A Delsarte–Yudin test of a regular simplex with 6 vertices with all antipodes as a ground state of 1/(r² + 1)² on S⁴

N = 12 classical particles lie on the unit sphere in ℝ⁵, and r is the chord between two. The energy E sums 1/(r² + 1)² over all 66 pairs, and E₀ is its minimum. The candidate is the vectors in ℝ⁶ with 1 entry 5 and 5 entries −1, normalized, in the hyperplane of zero sum, together with their negatives.

Bounds are rounded outwards (lower ones down, upper ones up). Unlike other decimals, differences from a bound (also as percentages) use its printed value.

Each has squared length 30. Moving j of the positive entries, in C(1, j) C(5, j) ways, lowers the dot product by 36j, so the inner product of the unit vectors is 1 − (6/5)j. The negatives repeat each count with the opposite sign.

With t = x·y = 1 − r²/2, a pair has f(t) = 1/(3 − 2t)². The zonal polynomials of S⁴ are P₁ = t, P₂ = (5t² − 1)/4, P₃ = (7t³ − 3t)/4, P₄ = (21t⁴ − 14t² + 1)/8, … Decimals are calculated from unrounded values, and then rounded.
t | partners n | f | P₂ | P₃ | P₄
−1 | 1 | 1/25 | 1 | −1 | 1
−1/5 | 5 | 25/289 | −1/5 | 17/125 | 37/625
1/5 | 5 | 25/169 | −1/5 | −17/125 | 37/625
So E/N = ½ Σ n f = 1480091/2442050. The candidate's structure factors S_k = 1 + Σ n P_k are S₁ = 0, S₂ = 0, S₃ = 0, S₄ = 324/125, so it's a 3-design. Any configuration's S_k are sums of squares, and for h = Σ c_k P_k,
2E/N = 12c₀ − h(1) + Σ n (f − h) + Σ_(k≥1) c_k S_k.
A bound needs h ≤ f and c₁, c₂, … ≥ 0.

Interpolating f at its own −1, −1/5, −1/5, 1/5, 1/5 gives Newton coefficients 1/25, 84/1445, 268/4913, 51840/830297, 0.063777, and h = 0.146928 + 0.207558 P₁ + 0.155745 P₂ + 0.0794102 P₃ + 0.024296 P₄. It proves E₀/N ≥ 0.57459, and misses the candidate by (c₄S₄)/2 ≈ 0.0315.

In an ideal 3-design, the 11 partners would have Σt = −1, Σt² = 7/5, Σt³ = −1. Gauss quadrature puts them at the roots of 15t² + 10t − 1, that is at −0.755, 0.0883, with weights 2.34, 8.66. Let h touch f nearby. The divided differences of f at −3/4, −3/4, 1/10, 1/10 are
order 0: 4/81, 4/81, 25/196, 25/196
order 1: 32/729, 365/3969, 125/686
order 2: 2020/35721, 2950/27783
order 3: 14600/250047
Newton's products expand as
t + 3/4 = 3/4 + P₁
(t + 3/4)² = 61/80 + (3/2) P₁ + (4/5) P₂
(t + 3/4)²(t − 1/10) = 179/800 + (471/560) P₁ + (28/25) P₂ + (4/7) P₃
So h = 69257/500094 + 0.177829 P₁ + (3952/35721) P₂ + (58400/1750329) P₃. The slack f − h = (200/250047)(t + 3/4)²(t − 1/10)²(141 − 73t)/(3/2 − t)² is nonnegative on [−1, 1). Hence E₀/N ≥ (12c₀ − h(1))/2 = (12 × 69257/500094 − 29/63)/2, and
0.60076 ≤ E₀/N ≤ 0.60609.

These bounds differ by 0.00533, which is 2.1% of the 0.248 saved over random positions. Of the slack, 19.5% comes from t = −1, 55.1% from t = −1/5 and 25.4% from t = 1/5. The candidate is not a ground state: numerical descent reaches a verified E/N ≤ 0.60596, which is below the candidate's E/N by 0.00013, or 2.4% of the gap. So 0.60076 ≤ E₀/N ≤ 0.60596.

Lower degrees give 0.543 (degree 1, contacts at −0.091) and 0.591 (degree 2, contacts at −1, 0.04).